Building Bazley's bound for ¹A₁, ³B₂ and ¹B₂ in He₃H⁵⁺ (square, R = 1.25 bohr)

Two electrons move in the continuum around fixed nuclei: He(1), He(2), He(3) and H go round a square of side R, where R = 1.25. In atomic units Ĥ = h₁ + h₂ + 1/r₁₂, with h = −∇²/2 − 2/r_He(1) − 2/r_He(2) − 2/r_He(3) − 1/r_H. Energies omit the nuclear repulsion, 2·2/1.25 + 2·4/1.25 + 2/1.768 + 4/1.768 ≈ 12.994. The point group is C2v, with He(1) at (0, 0.88, −0.13), He(2) at (0, 0, 0.76), He(3) at (0, −0.88, −0.13) and H at (0, 0, −1.01). In each of the sectors ¹A₁ (totally symmetric), ³B₂ (transforming like y) and ¹B₂, the levels are E₀ ≤ E₁ ≤ …, with each multiplet counted once. Which configurations carry the lower bound on E₀?

Bounds are rounded outwards (lower ones down, upper ones up). Gaps and percentages come from the printed numbers.

The states of h below −1.24 are counted by the eigenvalues above 1 of its Birman–Schwinger kernel. Expanding that in 2024 Sturmians, with a bound on the rest, shows that eigenvalue number 29 is at most 0.962, so there are only 28: 12×a₁ + 7×b₂ + 6×b₁ + 3×a₂. Gaussian orbitals |i⟩ approximate those, and 5×a₁ + 3×b₂ + a₂ + b₁ more, marked °, allow for correlation. Bounds on their residuals prove h ≥ Σ eᵢ|i⟩⟨i| − 1.24(1 − P), where P projects on all 38. These are the main ones used below, with their radius about the centre of charge, their mean inverse distance from each kind of centre (which shows where they sit) and their e:

orbital | √⟨r²⟩ | ⟨1/r_He(1)⟩ | ⟨1/r_He(2)⟩ | ⟨1/r_H⟩ | e
1a₁ | 0.913 | 1.15 | 1.46 | 0.82 | −6.359
1b₂ | 1.13 | 1.46 | 0.81 | 0.77 | −5.122
2a₁ | 1.14 | 0.94 | 1.59 | 0.94 | −4.722
3a₁ | 1.4 | 0.99 | 0.73 | 1.21 | −3.372
4a₁ | 1.9 | 0.64 | 0.71 | 0.62 | −2.874
3b₂ | 2.4 | 0.61 | 0.47 | 0.48 | −2.278
9a₁ | 3.4 | 0.39 | 0.41 | 0.41 | −1.610
7b₂ | 4.1 | 0.35 | 0.30 | 0.30 | −1.320
13a₁° | 2.4 | 0.86 | 0.79 | 0.66 | −0.811
15a₁° | 2.3 | 0.92 | 0.80 | 1.04 | −0.709
10b₂° | 2.5 | 1.05 | 0.63 | 0.61 | −0.357

Without repulsion a configuration has its bare energy, the sum of its e. A state with an electron outside P is only known to lie above −6.359 − 1.24 = −7.599, a ceiling on every bound from these orbitals. Bazley's projection restores part of the repulsion: by Cauchy–Schwarz, 1/r₁₂ is at least the operator that is (Q r₁₂ Q)⁻¹ on a set Q of configurations and 0 elsewhere, so that replacement lowers every level. A bound is set either by an eigenvalue of the matrix inside Q or by something left outside. Q starts from the lowest configuration. Each later step adds the lowest one outside if that holds the bound down, and otherwise the one that gains most at that step. The first few give a certificate: with their bare energies D on a diagonal and a rounded matrix M ≥ Q r₁₂ Q, completing squares in D + M⁻¹ − x leaves as many negative ones as there are eigenvalues below x. That is done with the exact M⁻¹ and shown rounded, without terms under 0.0005, and rounding M and x can leave it a little below the table's row for the same configurations. The conclusions use each table's last row, and not these short certificates.

¹A₁ has 17·18/2 (a₁⊗a₁) + 10·11/2 (b₂⊗b₂) + 7·8/2 (b₁⊗b₁) + 4·5/2 (a₂⊗a₂) = 246 configurations. From above, 256 correlated Gaussians give −11.6875, which leaves 1.0305 to recover from bare (1a₁)².

added to Q | its bare energy | bound set by | E₀ ≥ | recovered
(1a₁)² | −6.359 − 6.359 = −12.718 | Q's matrix | −11.858 | 83.5%
1a₁ 4a₁ | −6.359 − 2.874 = −9.233 | Q's matrix | −11.832 | 86.0%
(1b₂)² | −5.122 − 5.122 = −10.244 | Q's matrix | −11.808 | 88.3%
(2a₁)² | −4.722 − 4.722 = −9.444 | Q's matrix | −11.791 | 90.0%
1a₁ 9a₁ | −6.359 − 1.610 = −7.969 | Q's matrix | −11.786 | 90.4%
1a₁ 13a₁° | −6.359 − 0.811 = −7.170 | Q's matrix | −11.781 | 90.9%
1a₁ 15a₁° | −6.359 − 0.709 = −7.068 | Q's matrix | −11.777 | 91.3%
all 246 |  | Q's matrix | −11.731 | 95.8%

For the first three, with x = −11.81:

rows of M | rows of M⁻¹, to four decimals | diagonal of D + M⁻¹ − x
1.163  −0.277  −0.261 | 0.9256  0.1254  0.1600 | 0.0176
−0.277  1.898  0.115 | 0.1254  0.5465  −0.0212 | 3.1235
−0.261  0.115  1.420 | 0.1600  −0.0212  0.7353 | 2.3013

The quadratic form is about 3.123(v₂ + 0.040v₁ − 0.007v₃)² + 2.301(v₃ + 0.070v₁)² + 0.0013v₁². Outside Q nothing is below 1a₁ 2a₁ at −11.081, so E₀ ≥ −11.81, against the table's −11.808.

³B₂ has 17·10 (a₁⊗b₂) + 7·4 (b₁⊗a₂) = 198 configurations. From above, 256 correlated Gaussians give −10.7874, which leaves 0.6936 to recover from bare 1a₁ 1b₂.

added to Q | its bare energy | bound set by | E₀ ≥ | recovered
1a₁ 1b₂ | −6.359 − 5.122 = −11.481 | Q's matrix | −10.858 | 89.8%
1b₂ 4a₁ | −5.122 − 2.874 = −7.996 | Q's matrix | −10.847 | 91.4%
1b₂ 3a₁ | −5.122 − 3.372 = −8.494 | Q's matrix | −10.838 | 92.7%
1a₁ 3b₂ | −6.359 − 2.278 = −8.637 | Q's matrix | −10.834 | 93.3%
1a₁ 10b₂° | −6.359 − 0.357 = −6.716 | Q's matrix | −10.831 | 93.7%
1a₁ 7b₂ | −6.359 − 1.320 = −7.679 | Q's matrix | −10.828 | 94.1%
1b₂ 13a₁° | −5.122 − 0.811 = −5.933 | Q's matrix | −10.825 | 94.6%
all 198 |  | Q's matrix | −10.803 | 97.8%

For the first three, with x = −10.839:

rows of M | rows of M⁻¹, to four decimals | diagonal of D + M⁻¹ − x
1.606  −0.263  −0.231 | 0.6470  0.0793  0.0791 | 0.0050
−0.263  2.087  0.060 | 0.0793  0.4893  −0.0060 | 3.3323
−0.231  0.060  1.830 | 0.0791  −0.0060  0.5566 | 2.9016

The quadratic form is about 3.332(v₂ + 0.024v₁ − 0.002v₃)² + 2.902(v₃ + 0.027v₁)² + 0.0010v₁². Outside Q nothing is below 1b₂ 2a₁ at −9.844, so E₀ ≥ −10.839, against the table's −10.838.

¹B₂ has 17·10 (a₁⊗b₂) + 7·4 (b₁⊗a₂) = 198 configurations. From above, 256 correlated Gaussians give −10.3673, which leaves 1.1137 to recover from bare 1a₁ 1b₂.

added to Q | its bare energy | bound set by | E₀ ≥ | recovered
1a₁ 1b₂ | −6.359 − 5.122 = −11.481 | Q's matrix | −10.559 | 82.8%
1b₂ 3a₁ | −5.122 − 3.372 = −8.494 | Q's matrix | −10.540 | 84.5%
1a₁ 3b₂ | −6.359 − 2.278 = −8.637 | Q's matrix | −10.523 | 86.0%
1b₂ 2a₁ | −5.122 − 4.722 = −9.844 | Q's matrix | −10.511 | 87.1%
1a₁ 10b₂° | −6.359 − 0.357 = −6.716 | Q's matrix | −10.502 | 87.9%
1a₁ 7b₂ | −6.359 − 1.320 = −7.679 | Q's matrix | −10.492 | 88.8%
1b₂ 4a₁ | −5.122 − 2.874 = −7.996 | Q's matrix | −10.485 | 89.4%
all 198 |  | Q's matrix | −10.429 | 94.5%

For the first three, with x = −10.525:

rows of M | rows of M⁻¹, to four decimals | diagonal of D + M⁻¹ − x
1.085  −0.201  −0.245 | 0.9669  0.1292  0.0945 | 0.0109
−0.201  1.451  0.073 | 0.1292  0.7075  −0.0083 | 2.7385
−0.245  0.073  2.406 | 0.0945  −0.0083  0.4255 | 2.3135

The quadratic form is about 2.738(v₂ + 0.047v₁ − 0.003v₃)² + 2.313(v₃ + 0.041v₁)² + 0.0009v₁². Outside Q nothing is below 1b₂ 2a₁ at −9.844, so E₀ ≥ −10.525, against the table's −10.523.

Taking out of the full Q every configuration with an orbital of one symmetry lowers the bounds by:

orbitals | ¹A₁ | ³B₂ | ¹B₂
a₁ | 0.987 (to bare (1a₁)²) | 0.678 (to bare 1a₁ 1b₂) | 1.052 (to bare 1a₁ 1b₂)
b₂ | 0.038 | 0.678 (to bare 1a₁ 1b₂) | 1.052 (to bare 1a₁ 1b₂)
b₁ | 0.007 | 0.002 | 0.008
a₂ | 0.001 | 0.002 | 0.008

The full bounds took 41 s. In the vector that attains each (uncertified), the slack comes from the projected repulsion and from replacing h by e. Those two parts reach from the unrounded bound up to that vector's own true energy, and so need not add up to the gap to the Gaussians' upper bound. That gap is also given relative to the ionization energy (the ion's ground energy, from a separate trial function, less this level's upper bound: −6.356 + 11.687 = 5.331 for ¹A₁, −6.356 + 10.787 = 4.431 for ³B₂, −6.356 + 10.367 = 4.011 for ¹B₂).

sector | leading weights | true − projected repulsion | ⟨h₁ + h₂⟩ − bare | gap
¹A₁ | (1a₁)² 0.980, (1b₂)² 0.0078, 1a₁ 2a₁ 0.0037 | 0.9738 − 0.9305 = 0.0433 | 0.0069 | 0.0435 (0.82%)
³B₂ | 1a₁ 1b₂ 0.995, 1b₂ 3a₁ 0.0010, 1b₂ 2a₁ 0.00098 | 0.6705 − 0.6641 = 0.0064 | 0.0099 | 0.0156 (0.35%)
¹B₂ | 1a₁ 1b₂ 0.974, 1b₂ 2a₁ 0.013, 1a₁ 3b₂ 0.0044 | 1.0492 − 0.9868 = 0.0624 | 0.0101 | 0.0617 (1.5%)